Weighted cluster bounds for the extended Hubbard model on a chain with triangles and three sites per cell at n = 1

Spin-½ electrons move on an infinite one-dimensional lattice with sites A, B and C in each cell. Each cell's bonds, with the far end's cell offset in brackets, are of five types:
  α: A–B
  β: A–C
  γ: B–C
  δ: C–B(1)
  ζ: C–C(1)
Coordination numbers are 2 for A, 3 for B, and 5 for C.

  H = Σ_bonds [−t T_ij + V q_i q_j] + Σ_sites (U/2) q_i²,

with T_ij = Σ_σ (c†_iσ c_jσ + h.c.) and q_i = n_i − 1. Here t = 1, V = 1 and U = 5. There is n = 1 electron per site, and e is the ground-state energy per site. How well do clusters of 2 to 7 sites bound e from below?

Bounds are rounded outwards (lower ones down, upper ones up), and levels are rounded down unless marked “about”. Unless stated otherwise, gaps and percentages come from the printed numbers.

Single bonds. Sharing each site's terms equally among its bonds writes H as a sum of two-site operators h.
  α, 1 per cell (1 = A, 2 = B): h = −T_12 + q_1 q_2 + 1.25 q_1² + (5/6) q_2². With N = 0 to 4 electrons the lowest levels are 37/12, 25/24 − (1/24)√601 ≥ 0.0201, 13/24 − (1/24)√2473 ≥ −1.5304, 25/24 − (1/24)√601 ≥ 0.0201 and 37/12.
  β, 1 per cell (1 = A, 2 = C): h = −T_12 + q_1 q_2 + 1.25 q_1² + 0.5 q_2². The levels are 2.75, 0.875 − 0.125√73 ≥ −0.1931, 0.375 − 0.125√265 ≥ −1.6599, 0.875 − 0.125√73 ≥ −0.1931 and 2.75.
  γ, 1 per cell (1 = B, 2 = C): h = −T_12 + q_1 q_2 + (5/6) q_1² + 0.5 q_2². The levels are 7/3, 2/3 − (1/6)√37 ≥ −0.3472, 1/6 − (1/6)√145 ≥ −1.8403, 2/3 − (1/6)√37 ≥ −0.3472 and 7/3.
  δ, 1 per cell (1 = C, 2 = B): h = −T_12 + q_1 q_2 + 0.5 q_1² + (5/6) q_2². The levels are 7/3, 2/3 − (1/6)√37 ≥ −0.3472, 1/6 − (1/6)√145 ≥ −1.8403, 2/3 − (1/6)√37 ≥ −0.3472 and 7/3.
  ζ, 1 per cell (1 = C, 2 = C): h = −T_12 + q_1 q_2 + 0.5(q_1² + q_2²). The levels are 2, −0.5, −2, −0.5 and 2.
The minima add, so e ≥ [−1.5304 − 1.6599 − 1.8403 − 1.8403 − 2]/3 ≥ −2.9570.

Upper bounds come from trial states. Uncorrelated sites, filled at random so as to minimize just the on-site terms, have energy 0. A Hartree–Fock state in a doubled cell (local spins up to 0.41, hardly any net spin) gives e ≤ −0.5921. Matrix-product states of bond dimension 16, 40 and 100 give e ≤ −0.6633, −0.6723 and −0.6739. A gap is the distance from a lower bound to −0.6739, relative to the energy 0.6739 gained over the uncorrelated sites.

Anderson's clusters. Averaging a ground state over the lattice's symmetries keeps its energy and gives equivalent terms equal means. So if a cluster operator h has the same total coefficient, for each type of term, as one cell of H − μ Σ q_i, then 3e = ⟨h⟩, which is at least the lowest level λ of h over all sectors of particle number and Sᶻ. Each bound has its own best μ, and a cluster's means refer to a mixture of the lowest states of h with the right density. Several clusters (I, II, …) may share h, and then their λ add. In equal sharing, each of them counts once for every symmetric copy that it has per cell. The table gives the lower bound on e when each total is shared equally, and when the shares are optimized. Sites are named by position, so B1 is site B of cell 1.
row | sites | shape | bonds | largest sector | equal weights | optimized | gap | seconds
(a) | A0 B0 C0; C0 B1 C1 | triangle; triangle | 1α 1β 1γ; 1γ 1δ 1ζ | 9 | −1.3357 | −1.2882 | 91% | 0.1
(b) | C0 A1 B1 C1 | two triangles | 1α 1β 1γ 1δ 1ζ | 36 | −0.8937 | −0.8855 | 31% | 0.1
(c) | A0 C0 A1 B1 C1 | two triangles, one dangling site | 1α 2β 1γ 1δ 1ζ | 100 | −1.0061 | −0.8826 | 31% | 0.2
(d) | C0 A1 B1 C1 B2 | two triangles, one dangling site | 1α 1β 1γ 2δ 1ζ | 100 | −1.0247 | −0.8794 | 30% | 0.2
(e) | A0 B0 C0 A1 B1 C1 | three triangles | 2α 2β 2γ 1δ 1ζ | 400 | −0.9562 | −0.8607 | 28% | 0.9
(f) | C0 A1 B1 C1 B2 C2 | three triangles | 1α 1β 2γ 2δ 2ζ | 400 | −0.9044 | −0.7619 | 13% | 0.9
(g) | C0 A1 B1 C1 A2 B2 C2 | four triangles | 2α 2β 2γ 2δ 2ζ | 1225 | −0.7693 | −0.7213 | 7.0% | 3
With equal weights (c), (d), (e) and (f) each lose to some smaller cluster. Optimized, (f) with 6 sites beats every equal-weight row.

Number the sites as listed, from 1. Row (a) has bonds α 12, β 13, γ 23 in I and γ 23, δ 12, ζ 13 in II. Its optimized weights, at μ = 0.31, round to
  h on I = −T_12 − T_13 − 0.5 T_23 + 2.5 q_1² + 1.21 q_2² + q_1 q_2 + q_1 q_3 + 0.42 q_2 q_3 − 0.31 q_1 − 0.26 q_2 − 0.21 q_3.
  h on II = −0.5 T_23 − T_12 − T_13 + 1.29 q_2² + 2.42 q_1² + 0.08 q_3² + 0.58 q_2 q_3 + q_1 q_2 + q_1 q_3 − 0.05 q_2 − 0.1 q_1.
With 0, 1, 2, … electrons the lowest levels are about 6.91, 1.36, −1.79, −1.932, −1.47, 0.56, 5.35 on I; 6.52, 1.18, −1.927, −1.932, −1.17, 1.25, 6.22 on II. The proved minima give e ≥ [−1.9322 − 1.9322]/3 ≥ −1.2882.

Row (b) has bonds α 23, β 24, γ 34, δ 13, ζ 14. Its optimized weights, at μ = −0.47, round to
  h = −T_23 − T_24 − T_34 − T_13 − T_14 + 2.5 q_2² + 2.5 q_3² + 0.85 q_1² + 1.65 q_4² + q_2 q_3 + q_2 q_4 + q_3 q_4 + q_1 q_3 + q_1 q_4 + 0.47 q_2 + 0.47 q_3 + 0.3 q_1 + 0.17 q_4.
The levels are about 11.09, 4.16, −1.06, −2.654, −2.656, −1.31, 2.06, 7.10, 13.91. The proved minimum gives e ≥ −2.6565/3 = −0.8855.

Row (c) has bonds α 34, β 12 35, γ 45, δ 24, ζ 25. Its optimized weights, at μ = −0.2, round to
  h = −T_34 − 0.07 T_12 − 0.93 T_35 − T_45 − T_24 − T_25 + 0.01 q_1² + 2.49 q_3² + 2.5 q_4² + 0.98 q_2² + 1.52 q_5² + q_3 q_4 + 0.12 q_1 q_2 + 0.88 q_3 q_5 + q_4 q_5 + q_2 q_4 + q_2 q_5 + 0.2 q_3 + 0.2 q_4 + 0.22 q_2 − 0.02 q_5.
The levels are about 11.90, 4.85, −0.50, −2.38, −2.645, −2.648, −2.642, −1.29, 1.94, 6.55, 13.10. The proved minimum gives e ≥ −2.6483/3 ≥ −0.8828. A separate certificate, not shown, has less rounded coefficients, and its own minimum over all particle numbers gives −0.8826.

Row (d) has bonds α 23, β 24, γ 34, δ 13 45, ζ 14. In its certificate, at μ = 0.07, h is the sum over rows of the coefficient times the average of the operators.
operators | equal share | mean at equal shares (uncertified) | optimized coefficient, rounded
T_ij on δ bonds, total −1:
  T_13 | 1/2 | −0.08 | −0.9
  T_45 | 1/2 | 0.45 | −0.1
q_i² on B, total 2.5:
  q_3² | 1/2 | 0.31 | 2.46
  q_5² | 1/2 | 0.05 | 0.04
q_i² on C, total 2.5:
  q_1² | 1/2 | 0.33 | 0.63
  q_4² | 1/2 | 0.40 | 1.87
q_i q_j on δ bonds, total 1:
  q_1 q_3 | 1/2 | −0.05 | 0.49
  q_4 q_5 | 1/2 | −0.03 | 0.51
q_i on B, total −0.07:
  q_3 | 1/2 | −0.10 | −0.08
  q_5 | 1/2 | 0.01 | 0.01
q_i on C, total −0.07:
  q_1 | 1/2 | 0.17 | 0.1
  q_4 | 1/2 | −0.08 | −0.17
The terms that leave no choice add −T_23 − T_24 − T_34 − T_14 + 2.5 q_2² + q_2 q_3 + q_2 q_4 + q_3 q_4 + q_1 q_4 − 0.07 q_2.
The levels are about 12.71, 5.34, −0.31, −2.12, −2.646, −2.637, −2.638, −1.57, 1.33, 6.16, 12.29. The proved minimum gives e ≥ −2.6459/3 ≥ −0.8820. A separate certificate with less rounded coefficients gives −0.8794. Equal weights let ⟨T_45⟩ exceed ⟨T_13⟩ by 0.53, and the optimum brings both to about 0.21.

Reweighting (d) gains 0.1453, or 41% of its gap at equal weights. By the unrounded bounds of separate runs, reweighting only q_i² gives 54% of that gain, only T_ij gives 17%, only q_i gives 15% and only q_i q_j gives 1%. Reweighting all but q_i² gives 42%, all but T_ij gives 66%, all but q_i gives 97% and all but q_i q_j gives over 99%.

The gap 0.2055 of (d) splits among the terms of H by the difference of their uncertified means:
term | coefficient per site | mean in the bound | in the best trial state | part of the gap
T_ij on α bonds | −1/3 | 1.1893 | 0.9716 | 0.073
T_ij on β bonds | −1/3 | 0.2500 | 0.5757 | −0.109
T_ij on γ bonds | −1/3 | 0.4672 | 0.3562 | 0.037
T_ij on δ bonds | −1/3 | 0.2144 | 0.7806 | −0.189
T_ij on ζ bonds | −1/3 | 1.7040 | 0.6650 | 0.346
q_i² on A | 5/6 | 0.1447 | 0.1574 | 0.011
q_i² on B | 5/6 | 0.1842 | 0.2130 | 0.024
q_i² on C | 5/6 | 0.3348 | 0.2723 | −0.052
q_i q_j on α bonds | 1/3 | −0.1094 | −0.0858 | 0.008
q_i q_j on β bonds | 1/3 | −0.0183 | −0.0419 | −0.008
q_i q_j on γ bonds | 1/3 | −0.0352 | −0.0269 | 0.003
q_i q_j on δ bonds | 1/3 | −0.0360 | −0.0690 | −0.011
q_i q_j on ζ bonds | 1/3 | −0.2738 | −0.0558 | 0.073

Result: −0.7213 ≤ e ≤ −0.6739, a gap of 7.0%. The lower bound comes from row (g), by a separate certificate that is not shown. The best mean-field energy found, −0.5921, is too high by 0.0818 to 0.1292.